The saturation field of the Hubbard model on the zigzag ladder

Spin-½ electrons move on an infinite one-dimensional lattice. The bonds are of two types:
  α (first neighbours): j–(j+1), with t = 1
  β (second neighbours): j–(j+2), with t = −1
Each site has four bonds.

  H = −Σ_bonds t T_ij + Σ_sites U d_i,

with T_ij = Σ_σ (c†_iσ c_jσ + h.c.), n_i = n_i↑ + n_i↓ and d_i = n_i↑ n_i↓. Here U = 8. There is n = 1 electron per site. A field adds −ω times the total Sᶻ. What is the least ω = ω_c at which the state with all spins up is a ground state?

Bounds are rounded outwards (lower ones down, upper ones up), and Lanczos's values of Δ up. Percentages come from the printed bounds.

A lower bound on ω_c. The polarized state cannot hop, and is an eigenstate of H with energy 0 per site. If one flipped spin changes H by Δ, a dilute gas of them wins for ω < −Δ. Apply S⁻_i, summed over the cells R with phase exp(ikR) at k = π. Lanczos's recursion from this state has the diagonal elements 0, 8, 8, 8, 8 and squared couplings 8, 4, 4, 4. Two vectors give Δ = 4 − √(16 + 8) ≤ −0.8989, and further ones −0.9417, −0.9441 and −0.9442.
A larger basis has every configuration, up to translation, that H reaches in a few steps from a flip within one site. With 49 of them, the lowest Δ is about 0.000 at k = 0, −0.317 at π/6, −1.004 at π/3, −1.524 at π/2, −1.597 at 7π/12, −1.536 at 2π/3, −1.173 at 5π/6 and −0.944 at π. At k = 7π/12, the best of 13 values scanned, the proved bounds are:
steps | configurations | ω_c is at least
1 | 5 | 1.4388
2 | 9 | 1.5809
3 | 13 | 1.5954
4 | 17 | 1.5969
6 | 25 | 1.5970
Going on to 49 configurations adds nothing at this precision.
The flip can also fall apart. A hole at k = π changes H by at most −4.0000, and a distant down electron at k = 5π/12 by at most 5.7504, which together prove nothing.

An upper bound. Spread the terms of one cell of H − ωSᶻ − μ Σ n_i over equivalent places in a cluster operator h, or in several (I, II, …). The whole is then a positive sum of symmetric copies of these, so if all spins up is lowest in each, it is an exact ground state. The table has the least ω for which this was proved, with each type of term's total shared equally and with the shares optimized. In equal sharing, each of several clusters counts once for every symmetric copy that it has per cell.
row | sites | bonds | equal weights | optimized | excess over 1.597 | seconds
(a) | 0 1; 0 2 | 1α; 1β | 4.945 | 4.945 | 210% | <0.1
(b) | 0 1 2 | 2α 1β | 3.711 | 2.694 | 69% | 0.1
(c) | 0 1 2 3 | 3α 2β | 2.683 | 2.393 | 50% | 0.1
(d) | 0 1 2 3 4 | 4α 3β | 2.548 | 2.034 | 27% | 0.3
(e) | 0 1 2 3 4 5 | 5α 4β | 2.421 | 1.868 | 17% | 0.8
(f) | 0 1 2 3 4 5 6 | 6α 5β | 2.283 | 1.761 | 10% | 3

Row (a), with sites numbered from 1 as listed, has bonds α 12 in I and β 12 in II. At ω = 4.95 and μ = 1.533, take
  h on I = −T_12 + 4(d_1 + d_2)/2 − 0.766(n_1 + n_2)/2 − 2.475(Sᶻ_1 + Sᶻ_2)/2.
  h on II = T_12 + 4(d_1 + d_2)/2 − 0.767(n_1 + n_2)/2 − 2.475(Sᶻ_1 + Sᶻ_2)/2.
All spins up has −2.0035 and −2.0045. With Sᶻ lower by ½, 1, 3/2, … the lowest levels exceed that by about 0.002, 0.001, 1.24, 2.48 on I; 0.002, 0.001, 1.24, 2.48 on II. So ω_c ≤ 4.95. The table's 4.945 has a separate certificate, not shown, with less rounded coefficients.

Row (b) has bonds α 12 23, β 13. At ω = 2.7 and μ = 4.049, take
  h = −(T_12 + T_23)/2 + T_13 + 8.083(d_1 + d_3)/2 − 0.083 d_2 − 4.003(n_1 + n_3)/2 − 0.046 n_2 − 2.139(Sᶻ_1 + Sᶻ_3)/2 − 0.561 Sᶻ_2.
All spins up has −5.399. The levels exceed that by about 0.0009, 0.002, 0.003, 0.61, 2.03, 2.70. So ω_c ≤ 2.7. The table's 2.694 has a separate certificate.

Row (d) has bonds α 12 23 34 45, β 13 24 35. At ω = 2.04 and μ = 3.596, take
  h = −0.314(T_12 + T_45)/2 − 0.686(T_23 + T_34)/2 + 0.78(T_13 + T_35)/2 + 0.22 T_24 + 1.342(d_1 + d_5)/2 + 2.361(d_2 + d_4)/2 + 4.297 d_3 − 0.328(n_1 + n_5)/2 − 1.098(n_2 + n_4)/2 − 2.17 n_3 − 0.623(Sᶻ_1 + Sᶻ_5)/2 − 0.669(Sᶻ_2 + Sᶻ_4)/2 − 0.748 Sᶻ_3.
All spins up has −4.616. The levels exceed that by about 0.02, 0.001, 0.13, 0.15, 0.34, 0.43, 0.77, 0.85, 1.70, 2.04. So ω_c ≤ 2.04. The table's 2.034 has a separate certificate.

Row (e) has bonds α 12 23 34 45 56, β 13 24 35 46. At ω = 1.87 and μ = 4.162, take
  h = −0.156(T_12 + T_56)/2 − 0.492(T_23 + T_45)/2 − 0.352 T_34 + 0.402(T_13 + T_46)/2 + 0.598(T_24 + T_35)/2 + 0.343(d_1 + d_6)/2 + 2.037(d_2 + d_5)/2 + 5.62(d_3 + d_4)/2 − 0.025(n_1 + n_6)/2 − 1.081(n_2 + n_5)/2 − 3.056(n_3 + n_4)/2 − 0.289(Sᶻ_1 + Sᶻ_6)/2 − 0.581(Sᶻ_2 + Sᶻ_5)/2 − (Sᶻ_3 + Sᶻ_4)/2.
All spins up has −5.097. The levels exceed that by about 0.005, 0.0003, 0.03, 0.06, 0.15, 0.19, 0.37, 0.42, 0.89, 1.00, 1.68, 1.87. So ω_c ≤ 1.87. The table's 1.868 has a separate certificate.

Row (f) is best, and equal weights reach only 2.283. Result: 1.597 ≤ ω_c ≤ 1.761. So no larger complex can lie more than 0.164 per flip below the best of the trial states. The upper bound comes from row (f), by a separate certificate that is not shown.